Glauber dynamics of a lattice gas on the rectangular lattice

Every site of the rectangular lattice (each site has 2 horizontal bonds and 2 vertical bonds) has a particle (●) or none (○). A configuration's weight has a factor 1/2 per horizontal bond with both ends occupied and 1/4 per vertical bond with both ends occupied. At rate 1 each site is redrawn given the rest. Bound the generator's least nonzero decay rate Δ, for all large periodic systems whose sides are multiples of 6 cells.

All bounds and ranges are rounded outwards (lower limits down, upper ones up). The percentage width comes from the printed bounds.

Dobrushin's bound. A one-site difference between two coupled copies heals at rate 1. It spreads to a neighbour no faster than its influence, the total variation by which it changes that neighbour's law. So Δ ≥ 1 − Σ influence. Throughout, outside neighbours are treated as independent, even if shared or adjacent, which only adds cases. A site's law, as one neighbour (the partner) changes, with one row for each value of its odds:
other neighbours | odds ●:○ without the partner | P(●) if the partner is ●, ○ | influence
horizontal bond:
horizontal ●, vertical ●● | 1:32 | 1/65, 1/33 | 32/2145
horizontal ●, vertical ●○ | 1:8 | 1/17, 1/9 | 8/153
horizontal ●, vertical ○○ | 1:2 | 1/5, 1/3 | 2/15
horizontal ○, vertical ●● | 1:16 | 1/33, 1/17 | 16/561
horizontal ○, vertical ●○ | 1:4 | 1/9, 1/5 | 4/45
horizontal ○, vertical ○○ | 1:1 | 1/3, 1/2 | 1/6
vertical bond:
horizontal ●●, vertical ● | 1:16 | 1/65, 1/17 | 48/1105
horizontal ●●, vertical ○ | 1:4 | 1/17, 1/5 | 12/85
horizontal ●○, vertical ● | 1:8 | 1/33, 1/9 | 8/99
horizontal ●○, vertical ○ | 1:2 | 1/9, 1/3 | 2/9
horizontal ○○, vertical ○ | 1:1 | 1/5, 1/2 | 3/10
Here 1 − (2·1/6 + 2·0.3) gives Δ ≥ 1/15.

Pairs. Minus the generator is a sum H of projectors hₓ = 1 − (conditional average over site x), which commute unless adjacent, so H² ≥ H + Σ{h,h′} over bonds. Also {h,h′} ≥ −c(h + h′), with c the two sites' maximal correlation given the rest. The largest distinct values:
bond | their odds without each other | joint weights | c²
horizontal | 1:1, 1:1 | [[1,2], [2,2]] | 2²/(3·4·3·4) = 1/36
vertical | 1:1, 1:1 | [[1,4], [4,4]] | 12²/(5·8·5·8) = 9/100
So the largest c on each bond equals the largest influence, and this gains nothing on Dobrushin.

The coefficient of h may depend on the other sites, which h leaves alone. An exact check shows {h,h′} + ah + a′h′ ≥ 0 with these a, listed by the site's odds without its partner, for partner ●, ○:
vertical bond: 1:16 → 0.31, 0.04; 1:4 → 0.34, 0.13; 1:8 → 0.33, 0.08; 1:2 → 0.44, 0.19; 1:1 → 0.44, 0.25
horizontal bond: 1:32 → 0.06, 0.02; 1:8 → 0.18, 0.05; 1:16 → 0.06, 0.03; 1:2 → 0.24, 0.11; 1:4 → 0.17, 0.08; 1:1 → 0.25, 0.12
Over its bonds, a site's a add up, for example, to 0.04 + 0.34 + 2·0.18 = 0.74 amid horizontal ●●, vertical ●○; 0.08 + 0.44 + 0.05 + 0.17 = 0.74 amid horizontal ●○, vertical ●○; 2·0.13 + 2·0.24 = 0.74 amid horizontal ●●, vertical ○○; 2·0.19 + 0.11 + 0.25 = 0.74 amid horizontal ●○, vertical ○○; 2·0.34 + 2·0.03 = 0.74 amid horizontal ○○, vertical ●●; 0.13 + 0.44 + 2·0.08 = 0.73 amid horizontal ○○, vertical ●○; 2·0.25 + 2·0.12 = 0.74 amid horizontal ○○, vertical ○○. The largest possible sum is 0.74, so Δ ≥ 0.26.

Clusters. A semidefinite program shares the products in H² among the bonds and the connected sets of k sites, so that each set's Σb{h,h′} + Σah is ≥ 0 for every boundary. Then Δ ≥ 1 − Σa, summed over the sets that contain a site.
k | shapes | boundary cases | Δ ≥ (each a constant) | Δ ≥ (each a depends on the neighbours) | unknowns in the latter | seconds
2 | 2 | 36 | 0.0666 | 0.278 | 22 | 0.04
3 | 3 | 264 | 0.164 | 0.304 | 107 | 0.5
4 | 9 | 2023 | 0.245 | 0.320 | 345 | 23
Without the positive products of non-neighbours, k = 4 gives 0.295.

Upper bound. Δ ≤ ⟨H²⟩/⟨H⟩ for any test function. Take Σεₓuₓ, with u = 1, 0 on ●, ○ and ε alternating in sign. With dₓ = hₓuₓ, the ratio is 1 + 2Σ_bonds Re(ε*ε′)⟨dd′⟩/Σ_sites |ε|²⟨d²⟩. Each average lies between its extremes over all boundary conditions of a surrounding patch:
patch | ⟨d²⟩ | ⟨dd′⟩ horizontal | ⟨dd′⟩ vertical | Δ ≤
8 sites (0.01 s) | 0.131 to 0.23 | 0.0135 to 0.0341 | 0.027 to 0.0574 | 0.648
10 sites (0.01 s) | 0.133 to 0.221 | 0.0138 to 0.032 | 0.0276 to 0.0529 | 0.626
14 sites (0.03 s) | 0.137 to 0.194 | 0.0145 to 0.0262 | 0.0283 to 0.0476 | 0.559
20 sites (0.7 s) | 0.154 to 0.191 | 0.0153 to 0.0215 | 0.0299 to 0.0396 | 0.527
Per cell, the last is 1 + (−2·0.0153 − 2·0.0299)/(0.191). So 0.320 ≤ Δ ≤ 0.527, a width of 39% of the upper bound.